Temple and Schur bounds for V₄ as a triangle with a dangling site

All 4 sites are V⁴⁺ (s = 1/2). H = Σ J Sᵢ·Sⱼ over 4 bonds (model values, cm⁻¹):
J = 220 on 2–3
J = 150 on 1–3
J = 40 on 3–4
J = 30 on 1–2
Bound E(S), the lowest energy of total spin S, and find the ground state's spin.

Bounds are rounded outwards (lower ones down, upper ones up), and the squared elements w and the terms of Schur's sum are rounded up. Errors and differences come from the printed numbers.

With S(…) summing spins, H is H₀ = 30 S₁·S₂ + 150 S(1,2)·S₃ plus V = 70 S₂·S₃ + 40 S₃·S₄. If S(1,2) and S(1,2,3) have spins a and b, H₀ has Kambe's levels ε = −60 a(a+1) + 75 b(b+1) − 78.75. Piece by piece,
  40 S₃·S(2,4) ≥ −40×(1/2)×(1 + 1) = −40
  30 S₂·S₃ ≥ −30×(1/2)×(1/2 + 1) = −22.5
Pairs in several pieces get their full J: 40 + 30 = 70 on 2–3. So V ≥ −40 − 22.5 = −62.5.

By Weyl, a sector's nth level is at least its nth ε − 62.5; ρ is this bound for n = 2. Its first Kambe state has ⟨H⟩ = η ≥ E, where each bond of V adds J × projection factors × the dot product of the groups it joins. V's squared elements w to other states follow from 6j symbols, and only nonzero ones are listed. Temple gives E ≥ η − Σw/(ρ − η) if η < ρ. The Schur complement gives E ≥ L if L < ρ and Σ w/(ε − 62.5 − L) ≤ η − L.

S = 1, 3 multiplets: (a, b) = (1, 1/2) at ε = −142.5, (0, 1/2) at −22.5, (1, 3/2) at 82.5.
  η = −142.5 + 70×(1/2)×(−1) + 40×(−1/3)×(1/4) = −1085/6, between −180.834 and −180.833, and ρ = −85.
  To (0, 1/2) at −22.5: w = 70²×3/16 = 918.75
  To (1, 3/2) at 82.5: w = 40²×2/9 < 355.6
  Temple: E ≥ −180.834 − 1274.35/95.833 ≥ −194.14.
  Schur: L = −191.18 works, as 918.75/106.18 + 355.6/211.18 ≤ 8.653 + 1.684 = 10.337 ≤ 10.346.

S = 0, 2 multiplets: (a, b) = (1, 1/2) at ε = −142.5, (0, 1/2) at −22.5.
  η = −142.5 + 70×(1/2)×(−1) + 40×(−1/3)×(−3/4) = −167.5, and ρ = −85.
  To (0, 1/2) at −22.5: w = 70²×3/16 = 918.75
  Temple: E ≥ −167.5 − 918.75/82.5 ≥ −178.64.
  Schur: L = −177.44 works, as 918.75/92.44 ≤ 9.939 ≤ 9.94.

Diagonalization certifies −187.400 ≤ E(1) ≤ −187.399. Errors from that upper end, relative to η − E ≈ −180.833 + 187.399 = 6.566, with Schur and Ritz keeping the lowest Kambe states exactly:
  Weyl: ≥ −205 (268%)
  Temple: ≥ −194.14 (103%)
  1 state: ≥ −191.18 (58%), ≤ −180.833 (100%)
  2 states: ≥ −187.79 (6.0%), ≤ −186.12 (19%)
Second-order perturbation theory, −180.833 − 918.75/120 − 355.6/225 ≈ −190.07, is too low by 41% of η − E.

For other spins Weyl gives E(2) ≥ 20 from (1, 3/2). So S = 1 is lowest, by between −177.44 + 187.399 = 9.959 and −167.5 + 187.4 = 19.9 cm⁻¹.